Free energy of a three-colour plaquette model on the square lattice

Each site of the infinite square lattice has one of the colours a, b, c. Counting the distinct colours in it, each 2×2 block has Boltzmann weight 2 with one colour; 1 with two colours or three colours. Bound κ = lim Z^(1/N), where Z sums these weights on a rectangle of N sites with free boundaries. The free energy per site is −kT ln κ.

Bounds are rounded outwards (lower ones down, upper ones up), and the gaps between them come from the printed numbers.

Let λₙ and μₙ be the growth factors of Z per row on an open strip and on a cylinder, with rows of n sites. Building Z column by column instead uses a matrix S that is symmetric, because the weights are mirror symmetric. It is also positive semidefinite, by Schur's product theorem, since the matrix of weights between the left and right sides of a plaquette is. Rayleigh's principle for S, with half of a strip as trial vector, gives κ^(n−m) ≥ λₙ/λₘ for any m < n, and tr Sⁿ gives κⁿ ≤ μₙ (Calkin–Wilf).

Each growth factor is the top eigenvalue of a transfer matrix T. Rows equivalent under spatial symmetry or any permutation of the states form one class, as do those joined by a slash, which continue alike. Entry (i, j) sums the weights of all rows of class j that can follow one of class i.

Strip of 1, on a alone: λ₁ = 3.
Strip of 2, on aa, ab: T = [4 6; 3 6], so λ₂ = 5 + √19 ≈ 9.3589.
Cylinder of 2, joined both ways round, on aa, ab: T = [6 6; 3 6], so μ₂ = 6 + 3√2 ≈ 10.243.
Strip of 3, on aaa, aab, aba/abc: T = [6 16 12; 4 14 12; 3 12 12] has the characteristic factor x³ − 32x² + 80x − 24, so λ₃ ≈ 29.297.
Cylinder of 3, on aaa, aab, abc: T = [10 24 6; 4 20 6; 3 18 6] has the characteristic factor x³ − 36x² + 158x − 48, so μ₃ ≈ 30.944.
Strip of 4, on aaaa, aaab, aaba/aabc, aabb, abab/abac/abca, abba/abbc: T = [10 24 32 10 24 16; 6 20 28 8 24 16; 4 14 28 8 24 12; 5 16 32 11 24 12; 3 12 24 6 24 12; 4 16 24 6 24 16] maps (46, 40, 35, 39, 31, 35) to (4234, 3672, 3200, 3583, 2856, 3202), so 3200/35 ≤ λ₄ ≤ 2856/31. Numerically, λ₄ ≈ 91.744.
Cylinder of 4, on aaaa, aaab, aabb, aabc, abab/abac: T = [18 48 20 32 18; 6 34 16 28 18; 5 32 17 28 18; 4 28 14 26 18; 3 24 12 24 18] maps (43, 31, 30, 27, 24) to (4158, 2980, 2905, 2594, 2313), so 2594/27 ≤ μ₄ ≤ 2905/30. Numerically, μ₄ ≈ 96.313.
Strip of 5, on aaaaa, aaaab, aaaba/aaabc, aaabb, aabaa, aabab/aabac/aabca/aabcb, aabba/aabbc, aabcc, abaab/abaac/abbac/abbca, ababa/ababc/abaca/abacb/abcab/abcba, abbba/abbbc: T = [18 40 48 28 12 64 40 10 64 48 24; 10 32 40 22 8 56 36 8 64 48 24; 6 20 36 20 8 56 32 8 56 48 16; 7 22 40 28 10 64 38 11 56 48 16; 6 16 32 20 12 64 32 10 48 48 12; 4 14 28 16 8 56 28 8 48 48 12; 5 18 32 19 8 56 34 8 56 48 16; 5 16 32 22 10 64 32 11 48 48 12; 4 16 28 14 6 48 28 6 56 48 16; 3 12 24 12 6 48 24 6 48 48 12; 6 24 32 16 6 48 32 6 64 48 24] maps (53, 46, 40, 45, 39, 35, 39, 39, 35, 31, 40) to (15320, 13268, 11498, 12872, 11228, 10020, 11226, 11226, 10026, 8943, 11506), so 12872/45 ≤ λ₅ ≤ 15320/53. Numerically, λ₅ ≈ 287.31.
Cylinder of 5, on aaaaa, aaaab, aaabb, aaabc, aabab/aabac/aabcb, aabbc, ababc: T = [34 100 70 60 120 50 30; 10 60 52 46 108 42 30; 7 52 55 44 108 44 30; 6 46 44 40 102 38 30; 4 36 36 34 96 34 30; 5 42 44 38 102 39 30; 3 30 30 30 90 30 30] maps (50, 36, 35, 31, 27, 30, 24) to (15070, 10802, 10467, 9350, 8142, 9124, 7260), so 10467/35 ≤ μ₅ ≤ 9124/30. Numerically, μ₅ ≈ 301.28.
Cylinder of 6, on aaaaaa, aaaaab, aaaabb, aaaabc, aaabab/aaabac/aaabcb, aaabbb, aaabbc, aabaab/aabaac, aababb/aabacc, aababc/aabacb/aabcbc, aabbcc, aabccb, ababab/ababac/abacbc/abcabc: T = [66 216 132 120 216 54 168 72 180 240 24 30 66; 18 112 88 80 174 40 132 56 156 220 20 26 66; 11 88 90 72 168 44 138 52 162 220 22 27 66; 10 80 72 66 156 34 116 48 144 210 18 24 66; 6 58 56 52 138 28 100 44 132 200 16 22 66; 9 80 88 68 168 49 144 52 162 220 22 28 66; 7 66 69 58 150 36 119 48 147 210 19 25 66; 6 56 52 48 132 26 96 48 132 200 16 22 66; 5 52 54 48 132 27 98 44 135 200 17 22 66; 4 44 44 42 120 22 84 40 120 190 14 20 66; 6 60 66 54 144 33 114 48 153 210 22 24 66; 5 52 54 48 132 28 100 44 132 200 16 23 66; 3 36 36 36 108 18 72 36 108 180 12 18 66] maps (39, 28, 27, 24, 21, 27, 23, 20, 20, 18, 23, 20, 16) to (36492, 26140, 25283, 22590, 19556, 25124, 21908, 19104, 19083, 17028, 21371, 19093, 15183), so 21371/23 ≤ μ₆ ≤ 19104/20. Numerically, μ₆ ≈ 943.27.

Each eigenvalue lies between a Rayleigh quotient and the largest ratio (Tv)ᵢ/vᵢ of a positive vector (Collatz–Wielandt), and what follows uses those enclosures unrounded, or the exact values. The table takes the best m, and gives the least gap so far in ln κ over the estimated entropy, Δ ≈ 1.07 per site.
n | m | κ ≥ | κ ≤ | gap/Δ | time
2 | 1 | 3.1196 | 3.2005 | 2.4% | <0.01 s
3 | 2 | 3.1304 | 3.1395 | 0.27% | <0.01 s
4 | 3 | 3.1314 | 3.1328 | 0.042% | <0.01 s
5 | 4 | 3.13160 | 3.13180 | 0.0060% | <0.01 s
6 | 5 | 3.131615 | 3.131647 | 0.00095% | 0.01 s
7 | 6 | 3.1316163 | 3.1316220 | 0.00017% | 0.03 s
8 | 7 | 3.1316165 | 3.1316176 | 3.3×10⁻⁵% | 0.1 s
9 | 8 | 3.13161652 | 3.13161672 | 6.0×10⁻⁶% | 0.3 s
10 | 9 | 3.131616525 | 3.131616564 | 1.2×10⁻⁶% | 1 s
11 | 10 | 3.1316165259 | 3.1316165334 | 2.2×10⁻⁷% | 4 s

Altogether 1.1415493331 ≤ ln κ ≤ 1.1415493356. With all weights raised to the powers 1 ∓ 0.0002, μ₁₀ gives κ ≤ 3.1315728906 and κ ≤ 3.1316602473. As ln κ is convex in that power, chords to κ ≥ 3.1316165259 bound its slope, the mean log weight per site: 0.06966 ≤ ⟨ln w⟩ ≤ 0.06981. So the entropy has 1.07173 ≤ ln κ − ⟨ln w⟩ ≤ 1.07189.